The best order of 7 unequal ions on a ring

7 classical particles move on a circle of radius 1: 3 of kind A (charge q = 1), 1 of kind B (charge q = 2), 2 of kind C (charge q = 3) and 1 of kind D (charge q = 9). A pair at chord distance r adds qq′/r. Find the order in the ground state, and enclose its energy E₀.

Bounds, including the cost of other orders, are rounded outwards (lower ones down, upper ones up), and the closest rival's energy down and its slack up. Percentages come from the printed bounds.

Clusters first. Each pair is best off diametrically opposite, which gives AA 3 × 0.5, AB 3 × 1, AC 6 × 1.5, AD 3 × 4.5, BC 2 × 3, BD 1 × 9, CC 1 × 4.5, CD 2 × 13.5. So E₀ ≥ 73.5. The sum of a triple's three such pair energies has the minimum (certified as below) AAA 1.732 (×1), AAB 2.859 (×3), AAC 3.954 (×6), AAD 10.305 (×3), ABC 6.228 (×6), ABD 15.824 (×3), ACC 8.437 (×3), ACD 21.231 (×6), BCC 12.079 (×1), BCD 28.524 (×2), CCD 35.587 (×1). Each pair lies in 5 triples, and dividing the total by 5 gives E₀ ≥ 81.43. The 35 clusters of 4, divided by 10, give 87.83. The 21 clusters of 5, divided by 10, give 93.34.

In a fixed cyclic order a pair's angle θ stays between 0 and 2π, and with r = 2 sin(θ/2) its energy has a second derivative of at least (1/8)qq′. Under shifts δ with Σqδ = 0, the pairs' Taylor terms ½ × (1/8)qq′(δ − δ′)² add up to (5/4)Σqδ², as Σq = 20. So trial angles with net torques G (per radian) bound their whole order by E ≥ E_trial − Σ (1/5)G²/q. Take ABCACAD at 0, 38.1, 89.5, 131.6, 174, 218.9, 289.9 degrees. For each later particle, a row gives the distance, the pair energy and the torque on that particle, each calculated from the angles.
A₁ | 0.653, 3.06379, 4.4364 | 1.408, 2.130637, 1.0747 | 1.824, 0.548173, 0.1232 | 1.997, 1.502059, 0.0394 | 1.886, 0.530261, −0.0936 | 1.149, 7.835748, −5.5849
B₂ | 0.867, 6.917877, 7.1871 | 1.457, 1.372927, 0.6458 | 1.854, 3.236747, 0.6555 | 2, 1.000024, −0.0035 | 1.62, 11.11054, −4.0213
C₃ | 0.718, 4.17615, 5.4255 | 1.345, 6.692775, 3.6841 | 1.808, 1.659141, 0.3921 | 1.968, 13.716785, −1.234
A₄ | 0.723, 4.147948, 5.347 | 1.381, 0.724374, 0.3797 | 1.964, 4.581909, 0.4391
C₅ | 0.764, 3.927966, 4.7532 | 1.695, 15.9276, 4.986
A₆ | 1.161, 7.749229, 5.432
particle | G | slack
A₁ | 0.0048 | 4.6×10⁻⁶
B₂ | −0.0272 | 7.4×10⁻⁵
C₃ | −0.0059 | 2.3×10⁻⁶
A₄ | 0.0287 | 0.00016
C₅ | −0.0132 | 1.2×10⁻⁵
A₆ | −0.0041 | 3.4×10⁻⁶
D₇ | 0.0169 | 6.3×10⁻⁶
The rows' pair energies sum to 15.610668 + 23.638115 + 26.244851 + 9.454231 + 19.855566 + 7.749229. The minimum for ABCACAD is therefore in [102.55239, 102.55266].

trial for ABCACAD | lower | upper | gap/E₀
equal spacing | 80 | 106 | 25%
equilibrium rounded to 5° | 101.99 | 102.61 | 0.60%
equilibrium rounded to 1° | 102.519 | 102.556 | 0.036%
equilibrium rounded to 0.1° | 102.55239 | 102.55266 | 0.00026%
Measured from the final upper bound, the cluster bounds leave 28%, 21%, 14% and 9.0%.

The closest rival, AACCBAD, taken at 0, 29.6, 71.9, 130.7, 182.5, 220.7, 290.8, has the torques 0.009, −0.028, 0.048, −0.023, 0.024, −0.017, −0.013, so it can't go below its energy less its slack, 102.55969 − 0.00049 = 102.5592. Certifying all 30 orders (up to rotation and reflection) at their equilibria, in interval arithmetic, took 0.1 s. The table has the lowest 14 and the highest two.
rank | order | spacings, each to the nearest degree | E, at least
1 | ABCACAD | 38, 51, 42, 42, 45, 71, 70 | 102.552634
2 | AACCBAD | 30, 42, 59, 52, 38, 70, 69 | 102.55965
3 | AACBCAD | 30, 42, 51, 52, 45, 71, 69 | 102.5720
4 | ABACCAD | 38, 36, 42, 59, 45, 71, 70 | 102.6104
5 | ABCADAC | 36, 51, 45, 71, 71, 45, 42 | 102.6206
6 | AABCCAD | 29, 36, 51, 59, 45, 71, 69 | 102.6269
7 | ABDACAC | 37, 81, 71, 45, 42, 42, 42 | 102.671
8 | AACCABD | 30, 42, 58, 42, 37, 81, 69 | 102.672
9 | AACACBD | 29, 42, 42, 42, 53, 82, 69 | 102.678
10 | AAACCBD | 29, 28, 41, 59, 53, 82, 68 | 102.789
11 | AACADBC | 27, 41, 45, 71, 82, 53, 41 | 102.789
12 | AABDACC | 27, 36, 81, 71, 45, 59, 41 | 102.796
13 | ABACACD | 37, 36, 41, 42, 43, 91, 70 | 102.835
14 | AABCACD | 29, 35, 51, 42, 43, 91, 69 | 102.847
29 | AABACDC | 27, 34, 35, 42, 90, 90, 41 | 103.287
30 | AAABCDC | 27, 26, 34, 51, 91, 90, 41 | 103.397
The first equilibrium's energy is at most 102.552635. So 102.552634 ≤ E₀ ≤ 102.552635, and the ground state is ABCACAD. Any inequivalent order costs at least 0.0070 more, about 0.0068% of E₀.